Grand potential of free fermions on the king's-move lattice with two types of bond at T = 1/2

The infinite king's-move lattice has a site at each integer (r₁,r₂). Sites that differ by (1,0), (1,−1) or (1,1) share a bond of type 1, and those that differ by (0,1) share a bond of type 2. Spinless fermions hop with the one-particle matrix h, whose elements are −2 on type 1 and −1 on type 2, with site energies 1 measured from the chemical potential. With Boltzmann's constant 1, bound W = 1/2 − T ln 2 − Ω, where Ω is the grand potential per site.

Bounds are rounded outwards (lower ones down, upper ones up), and the gaps between them come from the printed numbers.

Over h's eigenvalues ε, Ω = ⟨ε⟩/2 − T⟨ln 2cosh(ε/2T)⟩. So W is the mean of g(x) = (1/2) ln cosh(√x) over the spectrum of x = h². As a sum of T ln(1 + x/ν²) over Matsubara frequencies ν, g has derivatives of alternating sign. The largest absolute row sum of h is 15, so x ≤ 225.

Summing the squares in a row of hᵏ gives the diagonal of h²ᵏ.
h²: 6×2² + 3×1² = 27; h⁴: 27² + 2×14² + 2×12² + 2×9² + 4×8² + 10×4² = 1987; h⁶: 2×162² + 4×156² + 4×66² + 2×56² + 2×54² + 4×48² + 4×30² + 2×25² + 8×24² + 2×21² + 17² + 10×12² + 4×8² = 200901.

For k = 0, 1, …, the moments mₖ = ⟨xᵏ⟩ begin 1, 27, 1987, 200901, 23536563, 3001607137, 404722346029, 56769656095179. The means of (225 − x)xᵏ begin 198, 4088, 246174, 21666162, 2294119538, 270639259796.

A Gauss, Radau or Lobatto rule replaces the spectrum by a few weighted nodes with the same moments up to order K, fixing none, one or both ends of x's range as nodes. The others are the roots of a polynomial that is orthogonal under the weight which vanishes at those ends. The rule integrates a Hermite interpolant of g, whose remainder has one sign, so rules with a node at 0 give lower bounds and the others upper bounds.
K = 1: Lobatto gives (22/25) g(0) + (3/25) g(225), so W ≥ 0.858.
   Gauss gives g(27), so W ≤ 2.252.
K = 2: Radau gives 0.6331 g(0) + (729/1987) g(1987/27), so W ≥ 1.446.
   Radau gives 0.9689 g(2044/99) + 0.03109 g(225) ≈ 1.866 + 0.222, so W ≤ 2.088.
K = 3: Lobatto gives 0.5783 g(0) + 0.41198 g(60.219) + 0.009739 g(225) ≈ 0 + 1.4557 + 0.0697, so W ≥ 1.525.
   Gauss, from the roots of 629x² − 73626x + 738079, gives 0.8322 g(11.07) + 0.1678 g(106.0) ≈ 1.097 + 0.806, so W ≤ 1.903.
K = 4: Radau, from the roots of x² − 160.08x + 4339.6, gives 0.4619 g(0) + 0.4458 g(34.58) + 0.09232 g(125.5) ≈ 0 + 1.156 + 0.485, so W ≥ 1.641.
   Radau, from the roots of x² − 102.5123x + 873.2130, gives 0.7947 g(9.376) + 0.20205 g(93.137) + 0.003249 g(225) ≈ 0.9421 + 0.9049 + 0.0232, so W ≤ 1.871.

Gaps are relative to the last row's midpoint, W ≈ 1.76, and some odd K are skipped.
K | W ≥ | W ≤ | gap/W
5 | 1.665 | 1.820 | 8.8%
6 | 1.704 | 1.808 | 5.9%
7 | 1.713 | 1.786 | 4.1%
8 | 1.731 | 1.781 | 2.8%
10 | 1.743 | 1.770 | 1.5%
12 | 1.749 | 1.764 | 0.85%
14 | 1.7526 | 1.7599 | 0.41%
16 | 1.7541 | 1.7582 | 0.23%
18 | 1.7548 | 1.7572 | 0.14%
20 | 1.7553 | 1.7566 | 0.074%
These rules and 20 exact moments took 0.2 s. The high-temperature series begins 27/4 − 1987/24 + 66967/30 − 133373857/1680 ≈ −77233, with growing terms. At K = 8, knowing only x ≤ 450 gives W ≤ 1.784, and having no ceiling W ≤ 1.786, which multiply the gap by 1.1 and 1.1.

Now reverse the hopping's sign on the (0,1) bonds.
h²: 6×2² + 3×1² = 27; h⁴: 27² + 2×18² + 4×12² + 2×9² + 8×8² + 8×4² = 2755; h⁶: 2×210² + 4×180² + 175² + 2×150² + 4×90² + 2×84² + 2×75² + 4×72² + 2×56² + 4×48² + 4×36² + 4×30² + 2×25² + 4×24² + 4×12² + 4×8² = 400581.
The moments become 1, 27, 2755, 400581, 67200435, 12120293857, …, first differing at m₂. With the same K for both models, it takes K = 6 to prove that this raises Ω, by W ≤ 1.663 against the old bound, W ≥ 1.704.